42 particles with the screened vortex repulsion K₀(2r) in a periodic 2D cell

42 identical classical particles lie in a periodic cell of area 42, which is a 60° rhombus. They and their images interact by v(r) = K₀(2r). Enclose e₀, the least value of the energy per particle e.

Bounds, including those on the frustration, are rounded outwards (lower ones down, upper ones up). Gaps come from the printed bounds.

The edges are 6.964, 6.964, and the wave exp(2πik·x) with indices (n₁ n₂) has k² = q/36.373, where q = n₁² + n₂² − n₁n₂. Take Ewald's split v = s + w with s = ∫ exp(−τr²) exp(−1/τ) dτ/(2τ) over τ > π, and let a hat denote the Fourier transform. Then e = b + ½ Σ s(r) + ½ Σ m ŵ(k). The first sum is over a particle's partners and images, averaged over particles, and the second over k ≠ 0, with m = |Σ exp(2πik·x)|²/1764. The constant is b = [ŵ(0) − w(0)]/2 = 0.355735. Both sums are nonnegative, so e₀ ≥ 0.3557.

A Bravais lattice fits if its reciprocal basis has integer indices with determinant ±42. The best found are:
basis | q | first three r (partners) | ½ Σ s | ½ Σ m ŵ | e, at most
(6 0) (1 7) | 36, 43 | 0.995 (2), 1.087 (2), 1.161 (2) | 0.00752 | 0.00810 | 0.37136
(6 6) (5 −2) | 36, 39 | 0.995 (2), 1.035 (2), 1.252 (2) | 0.00803 | 0.00865 | 0.37242
(6 6) (4 −3) | 36, 37 | 0.995 (2), 1.009 (2), 1.357 (2) | 0.00853 | 0.00921 | 0.37348
(1 6) (7 0) | 31, 49 | 0.923 (2), 1.161 (2), 1.196 (2) | 0.00955 | 0.01036 | 0.37565
None of 304 numerical descents beats the first.

Following Delsarte and Yudin, move a function g(x) = Σ g_k cos(2πk·x)/42 from the first sum to the second. Both stay nonnegative if g lies below s summed over images and g_k ≥ −ŵ(k), and the bound rises by [g₀ − g(0)]/2. Linear programs find g, and Taylor bounds on boxes prove the inequality. Gaps are relative to the 0.0156 between b and the upper bound. Unused waves have g_k = 0, so their ½ Σ m ŵ is dropped, which is listed for the best trial on the same scale. The relaxed (dual) optimum can give an unused wave an impossible m ≤ −0.002, and the first with k² < 5.5 is named.
q up to | waves | lower bound | gap | dropped | violated | seconds
12 | 42 | 0.3567 | 94% | 52% | m(4 3) = −0.31 | 0.2
21 | 84 | 0.3611 | 66% | 52% | m(5 5) = −0.37 | 0.2
39 | 150 | 0.36290 | 54% | 22% | m(7 7) = −0.058 | 0.4
81 | 300 | 0.36994 | 9.1% | under 0.1% | m(10 8) = −0.10 | 0.2
121 | 438 | 0.37004 | 8.5% | under 0.1% | m(12 11) = −0.019 | 0.4
183 | 672 | 0.37005 | 8.4% | under 0.1% | m(15 12) = −0.033 | 0.5
So 0.37005 ≤ e₀ ≤ 0.37136.

Some waves of the best certificate, with m averaged over those related by symmetry (uncertified; 0 means zero within the solvers' tolerance):
indices | number | q | k | ŵ | ŵ + g_k | m, relaxed | m, trial
(1 1) | 6 | 1 | 0.166 | 0.824 | 0.826 | 0 | 0
(2 1) | 6 | 3 | 0.287 | 0.486 | 0.484 | 0 | 0
(2 2) | 6 | 4 | 0.332 | 0.388 | 0.384 | 0 | 0
(5 3) | 12 | 19 | 0.723 | 0.0360 | 0.0254 | 0 | 0
(5 4) | 12 | 21 | 0.760 | 0.0278 | 0.0174 | 0 | 0
(5 5) | 6 | 25 | 0.829 | 0.0169 | 0.00758 | 0 | 0
(6 3) | 6 | 27 | 0.862 | 0.0133 | 0.00536 | 0 | 0
(6 4) | 12 | 28 | 0.877 | 0.0118 | 0.00418 | 0 | 0
(6 5) | 12 | 31 | 0.923 | 0.00834 | 0.00169 | 0 | 0
(6 6) | 6 | 36 | 0.995 | 0.00474 | 5.6×10⁻⁵ | 0 | 0.33
(7 4) | 12 | 37 | 1.009 | 0.00424 | 8.6×10⁻⁵ | 0 | 0
(7 5) | 12 | 39 | 1.035 | 0.00340 | 0 | 0.12 | 0
(7 6) | 12 | 43 | 1.087 | 0.00220 | 0 | 0.37 | 0.17
(8 4) | 6 | 48 | 1.149 | 0.00129 | 0 | 0.020 | 0
(7 7) | 6 | 49 | 1.161 | 0.00116 | 0.00040 | 0 | 0.33
(8 5) | 12 | 49 | 1.161 | 0.00116 | 0.00015 | 0 | 0
(8 6) | 12 | 52 | 1.196 | 0.000847 | 0.00039 | 0 | 0
(8 7) | 12 | 57 | 1.252 | 0.000505 | 0.00077 | 0 | 0
(9 5) | 12 | 61 | 1.295 | 0.000335 | 0.00041 | 0 | 0
(9 6) | 12 | 63 | 1.316 | 0.000274 | 0.00061 | 0 | 0
Over all waves, and from unrounded values, the trial's ½ Σ (ŵ + g_k) m is 36% of the gap, with 31% from (7 7), and its pairs' s − g is the rest.

The infinite triangular crystal has e = 0.36994. This cell provably frustrates it, by between 0.00011 and 0.0015 per particle.